CH₃ torsion in acetyl bromide: the A–E splitting

The CH₃ group of acetyl bromide (SMILES CC(=O)Br) turns about its C–C bond. In cm⁻¹, on 2π-periodic functions,

H = −5.33 d²/dφ² + V, V = 438(1 − cos 3φ)/2 − 2(1 − cos 6φ)/2.

V was fitted to MP2/def2-TZVPP energies along a relaxed scan, and F = 5.33 comes from the reduced moment of inertia; the rounded numbers define H.

H mixes the waves exp(imφ) only within a class of m modulo 3. Let E_A and E_E be the lowest levels for m ≡ 0 and m ≡ 1, and bound δ = E_E − E_A. All claims are about this model, not about experiment.

Bounds, including derived ones, are rounded outwards (lower ones down, upper ones up). Widths, ratios and the difference of two Ritz values come from the printed numbers.

With c = cos 3φ, V = 217 − 219c + 2c² ≥ 0. The positive function exp(bc) has local energy Hψ/ψ = V + 47.97(bc − b²(1 − c²)). At b = 1.37 that is 126.9651 − 153.2811c + 92.03489c², least at c = 0.833, so by Barta's inequality both levels are at least 63.14.

In plane waves the diagonal is 5.33m² + 218, and m is coupled to m ± 3 by −109.5 and to m ± 6 by 0.5. For E_E keep the 5 waves m = −5, −2, 1, 4, 7, whose diagonal entries are 351.25, 239.32, 223.33, 303.28, 479.17. The lowest eigenvector of this block is about (0.228, 0.587, 0.680, 0.364, 0.097), and gives E_E ≤ 70.40.

Since V ≥ 0 and E_E ≤ 70.4, on the omitted waves H − E_E is at least the diagonal matrix 5.33m² − 70.4, which is 270.72 at m = −8, 462.6 at m = 10, 574.53 at m = −11 and 830.37 at m = 13, and larger beyond. Eliminating them (a Schur complement) therefore takes at most Σₘ H_am H_mb/(5.33m² − 70.4) from the block, as a matrix in a and b. The corners lose 109.5²/270.72 + 0.5²/574.53 = 44.291 at m = −5 and 109.5²/462.6 + 0.5²/830.37 = 25.920 at m = 7; the off-diagonal entries beside them lose −0.202 and −0.118, and the diagonal loses 0.000923 at m = −2 and 0.000540 at m = 4. With 67.48 subtracted from its diagonal, the lowered block has the positive pivots 239.5, 122.0, 57.94, 30.55, 0.87. So E_E ≥ 67.48.

Keeping more waves of least |m| in each class gives:

waves | E_A | E_E | δ | width/final δ | time
1 | ≤ 218.0 | ≤ 223.4 | no bound | – | 1 ms
3 | [28, 86] | [−74, 89] | [−160, 61] | 35000 | 10 ms
5 | [68.17, 69.84] | [67.48, 70.40] | [−2.4, 2.3] | 740 | 20 ms
7 | [68.809, 68.841] | [68.805, 68.872] | [−0.036, 0.063] | 15 | 30 ms
9 | [68.81664, 68.81690] | [68.82294, 68.82366] | [0.00604, 0.00702] | 0.15 | 50 ms
11 | [68.8166826, 68.8166837] | [68.8230765, 68.8230802] | [0.0063928, 0.0063976] | 0.00075 | 70 ms
13 | [68.816682772, 68.816682775] | [68.823077035, 68.823077045] | [0.006394260, 0.006394273] | 2.0×10⁻⁶ | 100 ms

With 1 wave the omitted floor, 47.97 at |m| = 3, is not above the rounded upper bound 218, so E_A has no Schur bound. Barta's bound misses E_A by 5.7, or 890 times δ, and the Schur bound overtakes it with 5 waves. The two levels' brackets separate with 9 waves. The difference of two Ritz values is no bound: with 7 waves it is 0.031. For acetyl bromide the splitting is 191.69 to 191.70 MHz, 0.00120 of the free rotor's value 5.33 cm⁻¹.

Changing one thing at a time:

change | waves | E_A | δ | lower end/0.006394260
CD₃ (F = 2.74) | 17 | [49.975, 49.976] | [4.761×10⁻⁵, 4.762×10⁻⁵] | 0.00745
CT₃ (F = 1.88) | 19 | [41.618, 41.619] | [1.343×10⁻⁶, 1.344×10⁻⁶] | 0.000210
cos 6φ term dropped | 13 | [69.330, 69.331] | [0.00627697, 0.00627700] | 0.982
coefficient 438 lowered to 370 | 11 | [62.900, 62.901] | [0.01486, 0.01487] | 2.32
coefficient 438 raised to 500 | 13 | [73.814, 73.815] | [0.003104, 0.003105] | 0.485

Without the term in cos 6φ H is Mathieu's operator with q = 438/47.97 ≈ 9.13071. The deep-well formula 287.82·√(2/π)·q^(3/4)·exp(−4√q) gives 0.006795, which is 1.08 times the certified 0.00627697.

Gaps and ratios use the printed bounds unless stated. Intermediate decimals and uncertified values are each rounded from full precision. The final splitting is the row with 13 waves.